Lower bounds from spin-reflection positivity for a 12-site piece of the triangular lattice in the attractive Hubbard model

The sites, with one orbital each, lie on a triangular grid:

 1
   2   3   4
 5   6   7   8   9
  10  11      12

The 20 nearest-neighbour bonds are 1–2–3–4, 5–6–7–8–9, 10–11, 2–5, 2–6, 3–6, 3–7, 4–7, 4–8, 5–10, 6–10, 6–11, 7–11, 8–12 and 9–12. The Hamiltonian is H = −t Σ hᵢⱼ + U Σ nᵢ↑nᵢ↓, where hᵢⱼ = Σσ (c†ᵢσ cⱼσ + h.c.) hops along a bond. Here t = 1 and U = −3, so energies are in units of t.

E(N) is the lowest energy of this finite lattice model with N electrons. We certify E(10) and its even neighbours.

Bounds are rounded outwards (lower ones down, upper ones up), unless marked ≈. Differences and percentages come from the printed numbers.

Every multiplet of 10 electrons has a state with five of each spin. Its amplitudes form a 792×792 matrix W, indexed by the up and down occupations a and b. H acts as L(W) = TW + WT + D∘W, where T is the one-body operator for five spinless fermions, ∘ multiplies entries and D(a, b) = −3a·b. So D is minus a Gram matrix.

Replacing a Hermitian W by |W| can't raise that term and changes no other, so some lowest state has W₀ ⪰ 0 (Lieb). If W ≻ 0 and L(W) ⪰ eW, then E(10) tr(W₀W) = tr(W₀L(W)) ≥ e tr(W₀W). This matrix form of Barta's bound needs only 792×792 factorizations for 627,264 amplitudes. The one-electron levels are −3.932, −2.458, −1.400, −1.283, −0.107, 0.201, 0.830, 1, 1.453, 1.586, 1.855 and 2.255. W = 1 has L(W) = 2T − 15, so the lowest five give e ≈ 2×(−9.180) − 15 = −33.360. The best determinant found gives −25.39784 and a converged Lanczos vector −26.52481. Errors below are measured from the latter, as shares of the correlation energy between the two, 1.12697.

The matrix exp(−βT) is a number-projected BCS state, and multiplying its entries by exp(−gD), a Gutzwiller factor, keeps it positive. With tr W² = 1 and δ = 10⁻⁷ added to the diagonal, the largest e and the Rayleigh quotient bracket E(10) (a dash is below −100):

β | g = 0 | g = 0.05 | g = 0.1 | g = 0.2 | g = 0.3
0.3 | [−28.5, −23.6] | [−28.9, −23.0] | [−29.3, −22.3] | [−30.0, −20.9] | [−30.7, −19.6]
0.5 | [−44, −25.2] | [−27.6, −25.0] | [−28.0, −24.6] | [−28.8, −23.3] | [−29.5, −21.8]
0.7 | [–, −25.66] | [−33.1, −25.78] | [−27.22, −25.64] | [−28.1, −24.7] | [−28.9, −23.2]
1.5 | [–, −25.3] | [−66, −25.94] | [−36.4, −26.26] | [−29.7, −26.12] | [−29.2, −25.1]
3 | [–, −25.1] | [−79, −25.76] | [−67, −26.16] | [−67, −26.21] | [−66, −25.3]
10 | [–, −24.9] | [–, −25.65] | [–, −26.07] | [–, −26.15] | [–, −25.3]

The best lower bound here, at β = 0.7 and g = 0.1, errs by 62%, and the best upper bound, at β = 1.5 and g = 0.1, by 23%. The latter state's own lower bound is worse than that of W = 1. Lanczos vectors grown from W = 1 needn't be positive, so δ is tuned for their lower bounds.

steps | least eigenvalue of W | δ | E(10) ≥ | error | E(10) ≤ | error
4 | −0.02 | 0.1 | −29.53 | 267% | −24.453 | 184%
8 | −0.008 | 0.1 | −27.91 | 123% | −26.217 | 27%
12 | −0.01 | 0.1 | −29.61 | 274% | −26.444 | 7.2%
16 | −0.01 | 0.3 | −31.24 | 418% | −26.507 | 1.6%
24 | −8×10⁻⁴ | 0.01 | −28.75 | 197% | −26.52398 | 0.074%
32 | −3×10⁻⁵ | 3×10⁻⁴ | −27.77 | 110% | −26.52480 | 0.00089%

After 99 Lanczos steps, W's eigenvalues begin 0.858, 0.256, 0.170, 0.168 and 0.166. With δ = 10⁻⁹ it proves −26.52483 ≤ E(10) ≤ −26.52481, in 3.6 s. Other sectors go the same way.

N | size of W | free electrons | E(N) ≥ | E(N) ≤ | E(N) − E(N − 2)
4 | 66 | −12.780 | −14.5195 | −14.5194 | –
6 | 220 | −15.580 | −19.1267 | −19.1266 | [−4.6073, −4.6071]
8 | 495 | −18.146 | −23.5057 | −23.5056 | [−4.3791, −4.3789]
10 | 792 | −18.360 | −26.5249 | −26.5248 | [−3.0193, −3.0191]
12 | 924 | −17.958 | −29.0990 | −29.0989 | [−2.5742, −2.5740]
14 | 792 | −16.298 | −30.9520 | −30.9519 | [−1.8531, −1.8529]

So at N = 10 the next pair costs 0.4449 to 0.4453 more than the last, against 0.616 for free electrons.